7 particles with the screened vortex repulsion K₀(2r) in a periodic 2D cell

7 identical classical particles lie in a periodic cell of area 7, which is a square. They and their images interact by v(r) = K₀(2r). Enclose e₀, the least value of the energy per particle e.

Bounds, including those on the frustration, are rounded outwards (lower ones down, upper ones up). Gaps come from the printed bounds.

The edges are 2.646, 2.646, and the wave exp(2πik·x) with indices (n₁ n₂) has k² = q/7, where q = n₁² + n₂². Take Ewald's split v = s + w with s = ∫ exp(−τr²) exp(−1/τ) dτ/(2τ) over τ > π, and let a hat denote the Fourier transform. Then e = b + ½ Σ s(r) + ½ Σ m ŵ(k). The first sum is over a particle's partners and images, averaged over particles, and the second over k ≠ 0, with m = |Σ exp(2πik·x)|²/49. The constant is b = [ŵ(0) − w(0)]/2 = 0.35573. Both sums are nonnegative, so e₀ ≥ 0.3557.

A Bravais lattice fits if its reciprocal basis has integer indices with determinant ±7. The best found are:
basis | q | first three r (partners) | ½ Σ s | ½ Σ m ŵ | e, at most
(1 2) (3 −1) | 5, 10 | 0.845 (2), 1.195 (2), 1.363 (2) | 0.0147 | 0.0161 | 0.3866
(1 1) (4 −3) | 2, 25 | 0.535 (2), 1.069 (2), 1.604 (2) | 0.1084 | 0.1245 | 0.589
(1 0) (0 7) | 1, 49 | 0.378 (2), 0.756 (2), 1.134 (2) | 0.289 | 0.333 | 0.978
The best of 303 numerical descents is lower by 0.0092. Its fractional coordinates are about (0 0), (0 0.5), (0.3 0.2), (0.3 0.8), (0.5 0.5), (0.7 0.2), (0.7 0.8). A particle's nearest partners average 2.29 at 0.95, 1.14 at 1.08, 1.14 at 1.11 and 1.14 at 1.32, and its verified energy gives e₀ ≤ 0.3774.

Following Delsarte and Yudin, move a function g(x) = Σ g_k cos(2πk·x)/7 from the first sum to the second. Both stay nonnegative if g lies below s summed over images and g_k ≥ −ŵ(k), and the bound rises by [g₀ − g(0)]/2. Linear programs find g, and Taylor bounds on boxes prove the inequality. Gaps are relative to the 0.0217 between b and the upper bound. Unused waves have g_k = 0, so their ½ Σ m ŵ is dropped, which is listed for the best trial on the same scale. The relaxed (dual) optimum can give an unused wave an impossible m ≤ −0.002, and the first with k² < 5.5 is named.
q up to | waves | lower bound | gap | dropped | violated | seconds
2 | 8 | 0.3619 | 71% | 45% | m(2 0) = −0.29 | 0.07
4 | 12 | 0.3633 | 65% | 44% | m(3 2) = −0.077 | 0.08
5 | 20 | 0.3666 | 50% | 22% | m(3 2) = −0.074 | 0.1
13 | 44 | 0.3725 | 23% | 0.16% | m(4 1) = −0.20 | 0.09
20 | 68 | 0.3732 | 19% | under 0.1% | m(5 3) = −0.047 | 0.2
34 | 108 | 0.3732 | 19% | under 0.1% | – | 0.1
So 0.3732 ≤ e₀ ≤ 0.3774.

Some waves of the best certificate, with m averaged over those related by symmetry (uncertified; 0 means zero within the solvers' tolerance):
indices | number | q | k | ŵ | ŵ + g_k | m, relaxed | m, trial
(1 0) | 4 | 1 | 0.378 | 0.303 | 0.281 | 0 | 0.00048
(1 1) | 4 | 2 | 0.535 | 0.122 | 0.0989 | 0 | 0.0091
(2 0) | 4 | 4 | 0.756 | 0.0286 | 0.0106 | 0 | 0.0023
(2 1) | 8 | 5 | 0.845 | 0.0151 | 0 | 0.084 | 0.079
(2 2) | 4 | 8 | 1.069 | 0.00257 | 0 | 0.48 | 0.68
(3 0) | 4 | 9 | 1.134 | 0.00147 | 0 | 0.30 | 0.34
(3 1) | 8 | 10 | 1.195 | 0.000851 | 0 | 0.35 | 0.073
(3 2) | 8 | 13 | 1.363 | 0.000173 | 0.00097 | 0 | 0.050
(4 0) | 4 | 16 | 1.512 | 3.69×10⁻⁵ | 0 | 0.0069 | 0.42
Over all waves, and from unrounded values, the trial's ½ Σ (ŵ + g_k) m is 60% of the gap, with 44% from (1 1), and its pairs' s − g is the rest.

The infinite triangular crystal has e = 0.36994. This cell provably frustrates it, by between 0.0032 and 0.0075 per particle.